Rydberg blockade on a 14-site fragment of the body-centred cubic lattice, at detuning Δ = 1.5

Among 14 atoms, the blockaded pairs are 1–2, 1–3, 2–4, 2–5, 2–6, 3–5, 3–6, 3–7, 4–8, 4–9, 5–9, 6–9, 8–10, 8–11, 8–12, 9–11, 9–12, 10–13, 11–13, 12–13, 13–14. No such pair may be doubly excited. In units of half the Rabi frequency, H = −Σ σˣᵢ − Δk on the allowed configurations, where k counts excited atoms and Δ = 1.5. Bound the lowest energy E₀.

Bounds, including those on Hψ/ψ, ⟨k⟩ and the cliques' levels, are rounded outwards (lower ones down, upper ones up). Widths come from the printed bounds.

Keeping the blockade only inside the cliques {1,2}, {3,7}, {4}, {5}, {6,9}, {8,10}, {11}, {12}, {13,14} enlarges the space, which can only lower the energy. Each clique is then a superatom whose drive grows as √size, with lowest level −(1.5 + √(2.25 + 4×2))/2 > −2.351 and −(1.5 + √(2.25 + 4×1))/2 = −2, so E₀ ≥ −5×2.351 − 4×2 = −19.755.

Off-diagonal elements are ≤ 0, so E₀ ≥ min Hψ/ψ for any ψ > 0 (Barta). The N(k) configurations with k excitations leave at most F(k) atoms free to be excited. Take ψ = 1.42ᵏ. Then Hψ/ψ (last column) is lowest for an excited set that leaves the most free:
k | N | such a set | its free atoms | F | −k/1.42 − 1.5k − 1.42F ≥
0 | 1 | {} | {1…14} | 14 | −19.88
1 | 14 | {7} | {1,2,4,5,6,8…14} | 12 | −19.25
2 | 70 | {1,7} | {4,5,6,8…14} | 10 | −18.61
3 | 163 | {1,5,6} | {4,7,8,10…14} | 8 | −17.98
4 | 206 | {1,5,6,7} | {4,8,10…14} | 7 | −18.76
5 | 163 | {1,4,5,6,7} | {10…14} | 5 | −18.13
6 | 90 | {1,4,5,6,7,10} | {11,12,14} | 3 | −17.49
7 | 36 | {1,4,5,6,7,10,11} | {12,14} | 2 | −18.27
8 | 9 | {1,4,5,6,7,10,11,12} | {14} | 1 | −19.06
9 | 1 | {1,4,5,6,7,10,11,12,14} | {} | 0 | −19.84
So this ψ gives E₀ ≥ −19.88. From above, ψ = 2.2ᵏ weights the rows by N×4.84ᵏ, mostly k = 4 (1.4%), k = 5 (5.3%), k = 6 (14.2%), k = 7 (27.5%), k = 8 (33.3%) and k = 9 (17.9%). The unrounded weights give ⟨k⟩ ≥ 7.391, so E₀ ≤ −(1.5 + 2/2.2)⟨k⟩ ≤ −17.80.

Now let ψ be any function of k. Barta gives E₀ ≥ −18.29 if every ratio r(k) = ψ(k+1)/ψ(k) has F(k)r(k) ≤ 18.29 − 1.5k − k/r(k−1). Rounding each down:
  r(0) = 18.29/14 → 1.306
  r(1) = (18.29 − 1.5 − 1/1.306)/12 → 1.335
  r(2) = (18.29 − 3 − 2/1.335)/10 → 1.379
  r(3) = (18.29 − 4.5 − 3/1.379)/8 → 1.451
  r(4) = (18.29 − 6 − 4/1.451)/7 → 1.361
  r(5) = (18.29 − 7.5 − 5/1.361)/5 → 1.423
  r(6) = (18.29 − 9 − 6/1.423)/3 → 1.691
  r(7) = (18.29 − 10.5 − 7/1.691)/2 → 1.825
  r(8) = (18.29 − 12 − 8/1.825)/1 → 1.906
and finally 18.29 − 13.5 − 9/1.906 ≈ 0.068 ≥ 0. This is a tridiagonal eigenproblem with squared off-diagonals (k+1)F(k) = 14, 24, 30, 32, 35, 30, 21, 16, 9. Rayleigh's upper bound replaces F(k) by its mean (k+1)N(k+1)/N(k), giving 14, 2²×70/14 ≈ 20.0, 3²×163/70 ≈ 21.0, 4²×206/163 ≈ 20.2, 5²×163/206 ≈ 19.8, 6²×90/163 ≈ 19.9, 7²×36/90 ≈ 19.6, 8²×9/36 ≈ 16.0, 9²×1/9 ≈ 9.00.

Or each excited atom brings its own factor:
atoms | neighbours | factor | true occupation ≈
7, 14 | 7: {3} | 1.8 | 0.80
1, 10 | 1: {2,3} | 1.8 | 0.80
4 | 4: {2,8,9} | 1.8 | 0.80
5, 6, 11, 12 | 5: {2,3,9} | 1.8 | 0.80
2, 8 | 2: {1,4,5,6} | 0.45 | <0.0001
3, 13 | 3: {1,5,6,7} | 0.45 | <0.0001
9 | 9: {4,5,6,11,12} | 0.45 | <0.0001
Of the 753 configurations, none is worse than the first of these three:
  {2,3,8,9,13} excited, none free: −7.5 − 5/0.45 ≥ −18.612
  {1,4,5,6,7,10,11,12,14} excited, none free: −13.5 − 9/1.8 ≥ −18.500
  none excited, all free: −9×1.8 − 5×0.45 ≥ −18.450
So E₀ ≥ −18.612, against −19.88 with one factor.

Barta's and Rayleigh's bounds, each optimized separately, with parameters counted after symmetry and widths relative to the 4.501 that driving provably gains below −13.5:
  ψ(k), from the two tridiagonal eigenvalues (9 parameters): [−18.2831, −17.8212], 10%
  a factor per excited atom (7 parameters): [−18.4939, −18.0010], 11%
  × a function of k (15 parameters): [−18.0559, −18.0010], 1.2%
  × a factor per free atom (21 parameters, 0.2 s): [−18.0057, −18.0010], 0.10%
  × second-neighbour pair factors (31 parameters, 0.2 s): [−18.0030, −18.0010], 0.044%
  eigenvector (all 753 configurations): [−18.0011, −18.0010]

Eigenvectors also give E₀ ≥ −16.2405 at Δ = 1.25 and −19.8345 at 1.75. By concavity in Δ, the ground state's ⟨k⟩ lies between 4(18.001 − 16.2405) = 7.042 and 4(19.8345 − 18.001) = 7.334.